CH⁶⁺ at a bond length of 2.5, 3pπ state: a lower bound for an excited state, by cutting at its nodes

An electron moves around two fixed nuclei on the z axis: A, of charge 6, at z = −1.25, and B, of charge 1, at z = 1.25. Its distances are a from A and b from B. In atomic units, without the constant Coulomb energy between A and B,
  H = −∇²/2 + V, with V = −6/a − 1/b.
Use the prolate spheroidal coordinates λ = 2(a + b)/5 and μ = 2(a − b)/5, and let p = λ² − μ², so that λ ≥ 1, −1 ≤ μ ≤ 1 and V = 4μ/p − 28λ/(5p). The eigenfunctions with angular momentum 1 about the axis can be taken to be (x + iy) times a function of λ times a function of μ. E is the energy of the one with one node in λ and no nodes in μ, named here by its united-atom limit. Numerically, E ≈ −2.29067 (computed). The task is to prove E ≥ −2.293 without a basis set.

With the factor x + iy taken out, 3.125p(H + 2.293) acts as the sum of
  L = −(λ² − 1)∂²/∂λ² − 4λ∂/∂λ + 7.165625λ² − 17.5λ and
  M = −(1 − μ²)∂²/∂μ² + 4μ∂/∂μ + 12.5μ − 7.165625μ².
Let F be L's eigenvalue with one node, and G be M's with no nodes. If −2.293 is replaced by a higher energy, F + G falls, because p > 0, and it vanishes at E. So the claim is that F + G ≥ 0. Numerically F ≈ 8.4027 and G ≈ −8.3819, so the two lower bounds can afford to lose 0.0208 between them.

To bound an eigenvalue with n nodes, cut the range at any n points. Vanishing there is n conditions, so by the min–max principle the eigenvalue is at least the lowest of the pieces' own lowest eigenvalues, for functions that vanish at the cuts. Nothing is lost if the cuts are at the true nodes. By Barta's inequality, a piece's lowest eigenvalue is at least the infimum of w = Lφ/φ, or Mφ/φ, for any smooth φ that is positive inside it. Take φ to be exp(−S) times a factor that vanishes at the cuts, with separate coefficients in S on each piece. The terms to try are drawn at random from a short list. They are judged by the total over the pieces, since moving the cuts can share out a gain. Optimized values are only computed. The losses come from the printed numbers, as does the final percentage, which is rounded up.

A hydrogen-like 3p orbital with this energy has its radial node at r ≈ 0.934. At that distance from the axis in the midplane, λ = √(1 + 0.64r²), so first cut at λ = 1.2. With only λ in S, some piece has no bound (computed), so include ln(λ) too.
On 1 ≤ λ ≤ 1.2, with φ = (1.2 − λ) exp(−αλ − β ln(λ)),
  w = −β(λ² − 1)/λ² + 4β + (4α − 17.5)λ + 7.165625λ² − 2β(λ² − 1)/(λ(1.2 − λ)) − 2α(λ² − 1)/(1.2 − λ) + 4λ/(1.2 − λ) − (β/λ + α)²(λ² − 1).
The best choice is α ≈ 7.21 and β ≈ −2.29, for which inf w ≈ 29.3.
On λ ≥ 1.2, with φ = (λ − 1.2) exp(−αλ − β ln(λ)),
  w = −β(λ² − 1)/λ² + 4β + (4α − 17.5)λ + 7.165625λ² + 2β(λ² − 1)/(λ(λ − 1.2)) + 2α(λ² − 1)/(λ − 1.2) − 4λ/(λ − 1.2) − (β/λ + α)²(λ² − 1).
The best choice is α ≈ −0.809 and β ≈ 7.52, for which inf w ≈ −2.4.

μ needs no cut.
On −1 ≤ μ ≤ 1, with φ = exp(−αμ),
  w = −α²(1 − μ²) + (12.5 − 4α)μ − 7.165625μ².
The best choice is α ≈ 2.83, for which inf w ≈ −8.422.

Round 1. The bounds lose 11 on F and 0.040 on G, so work on F. The lowest piece is λ ≥ 1.2. A piece's level rises as it shrinks, so adjust the cut numerically, towards equal bounds. Rounded, the new cut is at λ = 1.46446, and inf w on the pieces is 8.3938 and 8.3937.

Round 2. The bounds lose 0.0090 on F and 0.040 on G, so work on G. The best S is about 2.83μ, for which w is −8.388, −8.388, −8.009, −7.402 and −6.525 at μ = −0.9, −0.5, 0, 0.4 and 0.8. Try another term in S:
  term | inf w
  μ⁴ | −8.4034
  μ² | −8.3899
  1/(2 − μ) | −8.3873
  ln(1 + μ²) | −8.4020
Keep 1/(2 − μ), so that S = αμ + β/(2 − μ).

The bounds are now about 8.3937 and −8.3873, whose sum is safely positive. So it is enough to prove F ≥ 8.39 and G ≥ −8.39. On each piece, try subsets of the terms, and keep the fewest that leave room for rounding. Round their coefficients one at a time, optimizing the rest again. With these rounded coefficients, each piece's inequality is one for a polynomial on an interval, and is proved by Bernstein subdivision:
  1 ≤ λ ≤ 1.46446: φ = (1.46446 − λ) exp(−S) with S = 2.619λ − 0.09 ln(λ) gives w ≥ 8.39
  λ ≥ 1.46446: φ = (λ − 1.46446) exp(−S) with S = 2.645λ − 0.126 ln(λ) gives w ≥ 8.39
  −1 ≤ μ ≤ 1: φ = exp(−S) with S = 2.75μ + 0.68/(2 − μ) gives w ≥ −8.39
Hence F + G ≥ 0, and E ≥ −2.293, which is within 0.11% of the computed E.